Cutting a C₁₂H₁₂ hydrocarbon with one pentagon into fragments: lower bounds in the extended Hubbard model

The molecule is C₁₂H₁₂, with the SMILES C=CC(C=C)=CC1=CC=CC1=C. Its 12 carbons, numbered in that order, have one π orbital each, and the 12 bonds are 1–2–3–4–5, 6–7–…–12, 3–6 and 7–11. The Hamiltonian is H = −Σ tᵢⱼhᵢⱼ + U Σ nᵢ↑nᵢ↓ + V Σ (nᵢ − 1)(nⱼ − 1), where hᵢⱼ = Σσ (c†ᵢσ cⱼσ + h.c.) hops along a bond. The hopping tᵢⱼ is 0.9 on 2–3, 3–4, 6–7, 7–11, 8–9 and 10–11, and 1.1 on the other bonds, with U = 12 and V = 1.5 on the bonds.

We bound E₀, the lowest energy of this finite lattice model with 12 π electrons, using interacting pieces of at most six atoms.

Bounds are rounded outwards (lower ones down, upper ones up). Gaps and percentages come from the printed numbers.

From above, the best determinant found, which breaks spin symmetry with |n↑ − n↓| up to 0.98, gives −2.138 and a Lanczos vector of spin 0 over 853,776 determinants gives E₀ ≤ −3.222, with a hopping energy of −6.20. For a lower bound, put xᵢ = nᵢ − 1 and qᵢ = xᵢ²/2. Since Σxᵢ = 0, the on-site terms equal 12Σqᵢ, and any multiple μΣxᵢ can be subtracted. If H is cut into pieces, E₀ is at least the sum of their lowest eigenvalues, each taken over all electron numbers N and spins S (Anderson's bound).

Start with the bonds. Each term is shared equally among those of the 12 pieces that contain it. Here μ = 0. Like pieces share a row.

piece | how many | N, S | energy ≥
−1.1h₁₂ + 12q₁ + 6q₂ + 1.5x₁x₂ | 2 | 2, 0 | −0.59771
−0.9h₂₃ + 6q₂ + 4q₃ + 1.5x₂x₃ | 4 | 2, 0 | −0.76048
−1.1h₃₆ + 4q₃ + 6q₆ + 1.5x₃x₆ | 2 | 2, 0 | −1.06114
−0.9h₇,₁₁ + 4(q₇ + q₁₁) + 1.5x₇x₁₁ | 1 | 2, 0 | −0.94147
−0.9h₈₉ + 6(q₈ + q₉) + 1.5x₈x₉ | 1 | 2, 0 | −0.63141
−1.1h₉,₁₀ + 6(q₉ + q₁₀) + 1.5x₉x₁₀ | 1 | 2, 0 | −0.89683
−1.1h₁₁,₁₂ + 4q₁₁ + 12q₁₂ + 1.5x₁₁x₁₂ | 1 | 2, 0 | −0.67461

So E₀ ≥ −2×0.59771 − 4×0.76048 − 2×1.06114 − 0.94147 − 0.63141 − 0.89683 − 0.67461 = −9.50394. The pieces' ground states disagree: ⟨q₁₁⟩ is 0.043 in {11, 12} but 0.107 in {7, 11} (the symmetry-averaged trial state has 0.028). Moving a little of a term to the piece where it contributes the higher energy raises the sum.

The next table tunes the shares, then adds a free-electron piece that spans the whole graph (its minimum is −Σ|one-electron levels|), and then lets overlapping pieces trade terms Sᵢ·Sⱼ, xᵢxⱼ and longer hops that cancel in the sum. Each entry has its own tuned μ. A piece that lies inside a larger one is dropped. A linking piece is a bond that those rings miss, with its neighbours if that makes at most six.

pieces | how many | atoms in each | equal | tuned | free piece | trades | gap/hopping energy | seconds
bonds | 12 | 2 | −9.504 | −9.126 | −8.833 | −8.833 | 91% | 0.8
stars (an atom and its neighbours) | 9 | 3–4 | −5.131 | −3.631 | −3.631 | −3.621 | 6.4% | 2.2
connected triples | 15 | 3 | −5.819 | −4.173 | −4.173 | −4.146 | 15% | 2.7
pentagons with linking pieces | 6 | 4–5 | −4.728 | −3.372 | −3.372 | −3.328 | 1.7% | 4.8
connected sets of four | 21 | 4 | −5.417 | −3.547 | −3.547 | −3.408 | 3.0% | 19
bonds with all their neighbours | 9 | 4–6 | −4.847 | −3.422 | −3.422 | −3.316 | 1.5% | 15

For the bonds with all their neighbours, the three steps remove 88%, 0% and 7% of the equal shares' gap.

Here is a whole certificate on the pentagons with linking pieces, with the shares from the column “tuned” rounded. Here μ = 0. Copies are images under the symmetry (1↔5, 2↔4). A piece's slack is its mean in the symmetry-averaged trial state less its bound.

piece | copies | N, S | energy ≥ | slack
−1.1h₁₂ − 0.72h₂₃ − 0.09h₃₄ − 0.15h₃₆ + 12q₁ + 11.86q₂ + 3.99q₃ + 0.05q₄ + 0.27q₆ + 1.5x₁x₂ − 0.2x₂x₃ + 0.85x₃x₄ + 0.66x₃x₆ | 2 | 5, 1/2 | −0.608 | 0.013
−0.09(h₂₃ + h₃₄) − 0.39h₃₆ − 0.16h₆₇ + 0.09(q₂ + q₄) + 3.94q₃ + 3.61q₆ + 0.06q₇ + 0.85(x₂x₃ + x₃x₄) + 0.13x₃x₆ + 0.07x₆x₇ | 1 | 4, 0 or 6, 0 | −0.209 | 0.023
−0.41h₃₆ − 0.74h₆₇ − 0.7h₇₈ − 0.27h₇,₁₁ + 0.08q₃ + 7.85q₆ + 10.74q₇ + 1.74q₈ + 0.02q₁₁ + 0.02x₇ + 0.01x₈ + 0.05x₃x₆ + 1.43x₆x₇ − 0.34x₇x₈ + 1.52x₇x₁₁ | 1 | 5, 1/2 | −0.599 | 0.055
−0.4h₇₈ − 0.22h₇,₁₁ − 0.9h₈₉ − 1.1h₉,₁₀ − 0.59h₁₀,₁₁ + 1.19q₇ + 10.26q₈ + 12q₉ + 11.92q₁₀ + 0.07q₁₁ − 0.02x₇ − 0.01x₈ + 0.02x₁₁ + 1.84x₇x₈ − 0.78x₇x₁₁ + 1.5(x₈x₉ + x₉x₁₀) − 0.59x₁₀x₁₁ | 1 | 4, 0 | −0.831 | 0.035
−0.41h₇,₁₁ − 0.31h₁₀,₁₁ − 1.1h₁₁,₁₂ + 0.01q₇ + 0.08q₁₀ + 11.91q₁₁ + 12q₁₂ − 0.02x₁₁ + 0.76x₇x₁₁ + 2.09x₁₀x₁₁ + 1.5x₁₁x₁₂ | 1 | 4, 1 | −0.524 | 0.019

So E₀ ≥ −2×0.608 − 0.209 − 0.599 − 0.831 − 0.524 = −3.379. The slacks of all copies add up to 0.158, which is this certificate's gap up to rounding, and 35% of that lies in the piece on {3, 6, 7, 8, 11}. The best entry in the table of all the cuts gives −3.316 ≤ E₀ ≤ −3.222.